The best order of 6 unequal screened charges in a linear harmonic trap

6 classical particles move on the x axis: 2 of kind A (charge q = 1, trap energy 0.5x²), 2 of kind B (charge q = 3, trap energy 0.5x²) and 2 of kind C (charge q = 3, trap energy 2x²). A pair at distance r adds qq′ exp(−r)/r. Find the order in the ground state, and enclose its energy E₀.

Bounds, including the cost of other orders, are rounded outwards (lower ones down, upper ones up), and the closest rival's energy down and its slack up. Percentages come from the printed bounds.

Clusters first. Write each trap energy as kx²/2. The k total 12, so Lagrange's identity bounds the trap energy below by Σ_pairs kk′r²/24, and each pair can be minimized alone.
pair | number | energy | best r | minimum
AA | 1 | (1/24)r² + exp(−r)/r | 1.779 | 0.2268
AB | 4 | (1/24)r² + 3 exp(−r)/r | 2.289 | 0.3512
AC | 4 | (1/6)r² + 3 exp(−r)/r | 1.658 | 0.8029
BB | 1 | (1/24)r² + 9 exp(−r)/r | 2.871 | 0.5210
BC | 4 | (1/6)r² + 9 exp(−r)/r | 2.148 | 1.2580
CC | 1 | (2/3)r² + 9 exp(−r)/r | 1.542 | 2.8339
So E₀ ≥ 13.23. The sum of a triple's three such pair energies has the minimum (certified as below) AAB 1.130 (×2), ACA 2.034 (×2), BAB 1.426 (×2), ACB 2.633 (×8), ACC 5.090 (×2), BCB 3.259 (×2), BCC 6.072 (×2). Each pair lies in 4 triples, and dividing the total by 4 gives E₀ ≥ 14.77. The 15 clusters of 4, divided by 6, give 16.41. The 6 clusters of 5, divided by 4, give 17.86.

In a fixed order each pair energy is convex in x′ − x, so it lies above its tangent at trial positions, a constant force qq′ e⁻ʳ(1 + r)/r². The particles then decouple. With G the net force on one from the others, minimizing kx²/2 − Gx gives E ≥ E_trial − Σ (kx − G)²/(2k) for that whole order. Take BACCAB at −2.6, −1.47, −0.55, 0.55, 1.47, 2.6. For each later particle, a row gives the distance, the pair energy and the force on that particle.
B₁ | 1.13, 0.85761, 1.61656 | 2.05, 0.56518, 0.84087 | 3.15, 0.12243, 0.1613 | 4.07, 0.01259, 0.01568 | 5.2, 0.00955, 0.01138
A₂ | 0.92, 1.29952, 2.71204 | 2.02, 0.19701, 0.29454 | 2.94, 0.01798, 0.0241 | 4.07, 0.01259, 0.01568
C₃ | 1.1, 2.72349, 5.19939 | 2.02, 0.19701, 0.29454 | 3.15, 0.12243, 0.1613
C₄ | 0.92, 1.29952, 2.71204 | 2.05, 0.56518, 0.84087
A₅ | 1.13, 0.85761, 1.61656
particle | G | kx | slack
B₁ | −2.64579 | −2.6 | 0.0010
A₂ | −1.4298 | −1.47 | 0.00081
C₃ | −2.10232 | −2.2 | 0.0012
C₄ | 2.10232 | 2.2 | 0.0012
A₅ | 1.4298 | 1.47 | 0.00081
B₆ | 2.64579 | 2.6 | 0.0010
The rows' pair energies sum to 1.56736 + 1.5271 + 3.04293 + 1.8647 + 0.85761, and the trap adds 10.13090. The minimum for BACCAB is therefore in [18.9845, 18.9907].

trial for BACCAB | lower | upper | gap/E₀
equal spacing 1 from −2.5, matched to the equilibrium | 16.1 | 19.3 | 17%
equilibrium rounded to 0.1 | 17.5 | 19.2 | 9.0%
equilibrium rounded to 0.01 | 18.9845 | 18.9907 | 0.033%
equilibrium rounded to 0.001 | 18.989875 | 18.989958 | 0.00044%
Measured from the final upper bound, the cluster bounds leave 30%, 22%, 14% and 6.0%.

The closest rival, BAACCB, taken at −2.7, −1.6, −1, −0.2, 0.9, 2.5, has the unbalanced forces −0.058, −0.165, −0.234, 0.404, 0.34, −0.288, so it can't go below its energy less its slack, 19.437 − 0.119 = 19.318. Certifying all 48 orders (up to reflection) at their equilibria, in interval arithmetic, took 0.07 s. The table has the lowest 14 and the highest two.
rank | order | spacings | E, at least
1 | BACCAB | 1.14, 0.92, 1.09, 0.92, 1.14 | 18.989951
2 | BAACCB | 1.10, 0.61, 0.83, 1.10, 1.54 | 19.421
3 | BACACB | 1.13, 0.91, 0.78, 0.79, 1.53 | 19.701
4 | BCAACB | 1.52, 0.77, 0.52, 0.77, 1.52 | 20.53
5 | ABCCAB | 0.96, 1.26, 1.09, 0.92, 1.14 | 20.72
6 | AACCBB | 0.72, 0.91, 1.09, 1.25, 1.41 | 21.03
7 | ABACCB | 0.94, 0.91, 0.83, 1.10, 1.54 | 21.14
8 | ABCACB | 0.95, 1.25, 0.78, 0.79, 1.52 | 21.45
9 | ACCABB | 1.08, 1.10, 0.82, 0.90, 1.39 | 21.49
10 | ACACBB | 1.07, 0.79, 0.78, 1.23, 1.40 | 21.76
11 | AABCCB | 0.68, 0.82, 1.13, 1.09, 1.53 | 22.28
12 | ABCCBA | 0.95, 1.26, 1.08, 1.26, 0.95 | 22.48
13 | ACCBAB | 1.07, 1.09, 1.12, 0.84, 1.08 | 22.49
14 | BBACAC | 1.38, 0.90, 0.81, 0.78, 0.81 | 22.73
47 | CAABBC | 0.73, 0.48, 0.69, 0.98, 0.98 | 32.36
48 | CABBAC | 0.74, 0.70, 0.97, 0.70, 0.74 | 32.58
The first equilibrium's energy is at most 18.989952. So 18.989951 ≤ E₀ ≤ 18.989952, and the ground state is BACCAB. Any inequivalent order costs at least 0.43 more, about 2.3% of E₀.